Spin-3/2 Ising model on the centred square lattice, with J₁, J₂ and D

The infinite centred square lattice consists of the integer points (x, y), of type A where x + y is even and B where it is odd, with metric R² = x² + y². Each site has a doubled spin S = ±1 or ±3, and H = Σ J SᵢSⱼ + Σ D Sᵢ², counting each pair once, with couplings labelled by symmetry class.

class | R² | example | pairs per site
1 | 1 | (0,0) to (1,0), A–B | 2
2 | 2 | (0,0) to (1,1), A–A | 1

Bound the ground-state energy per site, E₀, for (J₁, J₂, D) = (−6, 5, 7), (4, 3, 4) and (3, 2, −1).

With spatial averages Q = ⟨S²⟩ and C = ⟨SᵢSⱼ⟩, the energy per site is E = 2J₁C₁ + J₂C₂ + (1/2)DQ_A + (1/2)DQ_B. An inequality that holds in every state of a small cluster can be averaged over all the cluster's symmetry images. That makes it a linear constraint on these moments in any configuration, periodic or not. Below, a, b, c, … are the values on a cluster's sites, in order, and brackets give the classes of their pairs. Each step adds a constraint that the last optimum violates, and minimizes E again. The steps were picked from a wider search, with the final certificate known.

For (−6, 5, 7), E = (7/2)Q_A + (7/2)Q_B − 12C₁ + 5C₂. Term by term, E ≥ −146 at the moments (Q_A, Q_B, C₁, C₂) = (1, 1, 9, −9).
On the pair a (0,0), b (1,0) [types AB; in class 1], L₁ = ⟨(a−b)²⟩ = Q_A + Q_B − 2C₁ ≥ 0. It was −16 at the last optimum; now linear programming gives E ≥ −90 at (9, 9, 9, −9).
On the right triangle a (0,0), b (1,0), c (1,1) [types ABA; ab, bc in class 1; ac in 2], ⟨(a−b+c)²⟩ = 2Q_A + Q_B − 4C₁ + 2C₂ ≥ 1, as the sum is odd, so L₂ = −1 + 2Q_A + Q_B − 4C₁ + 2C₂ ≥ 0. It was −28; now E ≥ −20 at (9, 1, 5, 1).
On the sites of L₁, a² + 3b² − 4ab ≥ 0 in all 4² states, so L₃ = Q_A + 3Q_B − 4C₁ ≥ 0. It was −8, but (9, 9, 9, 5) still reaches −20.
On the sites of L₂, (2a−3b+2c)² ≥ 1 gives L₄ = −1 + 8Q_A + 9Q_B − 24C₁ + 8C₂ ≥ 0. It was −24; now E ≥ −14 at (9, 9, 6, −1).
On the sites of L₂, −ab + ac − bc ≥ −9 in all 4³ states, so L₅ = 9 − 2C₁ + C₂ ≥ 0. It was −4; now E ≥ −12 at (9, 1, 1, −7).
On the sites of L₂, 3a² + 9b² + 3c² − 12ab + 8ac − 12bc ≥ −9 in all 4³ states, so L₆ = 9 + 6Q_A + 9Q_B − 24C₁ + 8C₂ ≥ 0. It was −8; now E ≥ −10 at (9, 1, 0, −9).
The certificate is E + 10 = L₂ + L₅ + (1/4)L₆ + (1/4)(−1 + Q_B), in which no term is negative. From above, a search of periodic cells suggests S = −3 at (0,0); S = +3 at (1,1); otherwise S = +1, with periods (2,0), (0,2) (4-site √2×√2 cell). Per cell SᵢSⱼ sums to 0 over 8 and −36 over 4 pairs, which matches the optimum, so E₀ = −10.
Relative to the ordering energy (a uniformly random configuration’s energy minus this one’s), 35 + 10 = 45, the gap went 302%, 178%, 22%, 22%, 8.9%, 4.4%, 0, and dropping one constraint reopens it to 14% (L₂), 4.4% (L₅) or 4.4% (L₆). In this structure (1,0) and (0,1) and their periodic copies can each change at no cost, and no two share a term, so the residual entropy is at least (1/2) ln 2 per site.

For (4, 3, 4), E = 2Q_A + 2Q_B + 8C₁ + 3C₂. With L₁ to L₆, E ≥ −95 at (1, 1, −9, −9).
On the sites of L₁, L₇ = ⟨(a+b)²⟩ = Q_A + Q_B + 2C₁ ≥ 0. It was −16; now E ≥ −63 at (9, 9, −9, −9).
On the sites of L₂, (2a+3b+2c)² ≥ 1 gives L₈ = −1 + 8Q_A + 9Q_B + 24C₁ + 8C₂ ≥ 0. It was −136; now E ≥ −53/3 at (9, 9, −10/3, −9).
On the sites of L₂, (a+b+c)² ≥ 1 gives L₉ = −1 + 2Q_A + Q_B + 4C₁ + 2C₂ ≥ 0. It was −16/3; now E ≥ −15 at (9, 9, −6, −1).
On the sites of L₂, ab + ac + bc ≥ −9 in all 4³ states, so L₁₀ = 9 + 2C₁ + C₂ ≥ 0. It was −4; now E ≥ −11 at (5, 9, −6, 3).
The certificate is E + 11 = (1/4)L₈ + L₁₀ + (1/4)(9 − Q_B). Take S = +3 at (0,0); S = +1 at (1,1); otherwise S = −3, with periods (2,0), (0,2) (4-site √2×√2 cell). Per cell SᵢSⱼ sums to −48 over 8 and 12 over 4 pairs, which matches the optimum, so E₀ = −11.
Relative to the ordering energy, 20 + 11 = 31, the gap went 271%, 168%, 22%, 13%, 0, and dropping one constraint reopens it to 19% (L₈) or 13% (L₁₀). For general couplings the multipliers are (J₁ − J₂)/4 on L₈, (4J₂ + D − 4J₁)/4 on L₉, (2J₂ − D)/2 on L₁₀ and (5J₁ − 5J₂ − D)/4 on (9 − Q_B). Varying D alone, the proof holds for 4 ≤ D ≤ 5.

For (3, 2, −1), E = −(1/2)Q_A − (1/2)Q_B + 6C₁ + 2C₂. With L₁ to L₁₀, E ≥ −45 at (9, 9, −9, 9).
The certificate is E + 45 = 2L₁₀ + (1/2)(9 − Q_A) + (1/2)(9 − Q_B) + 2(9 + C₁). Take S = −3 on type A and S = +3 on type B. Per cell SᵢSⱼ sums to −36 over 4 and 18 over 2 pairs, which matches the optimum, so E₀ = −45.
Relative to the ordering energy, −5 + 45 = 40, dropping one constraint reopens the gap to 5.0% (L₁₀). As C₂ = 9 + L₁₀ − 2(9 + C₁), and C₂ ≤ 9 always, any configuration within ε of E₀ has 9 − ε ≤ C₂ ≤ 9.

The searches whose results were kept took 0.05 s, with candidate clusters and inequalities already listed.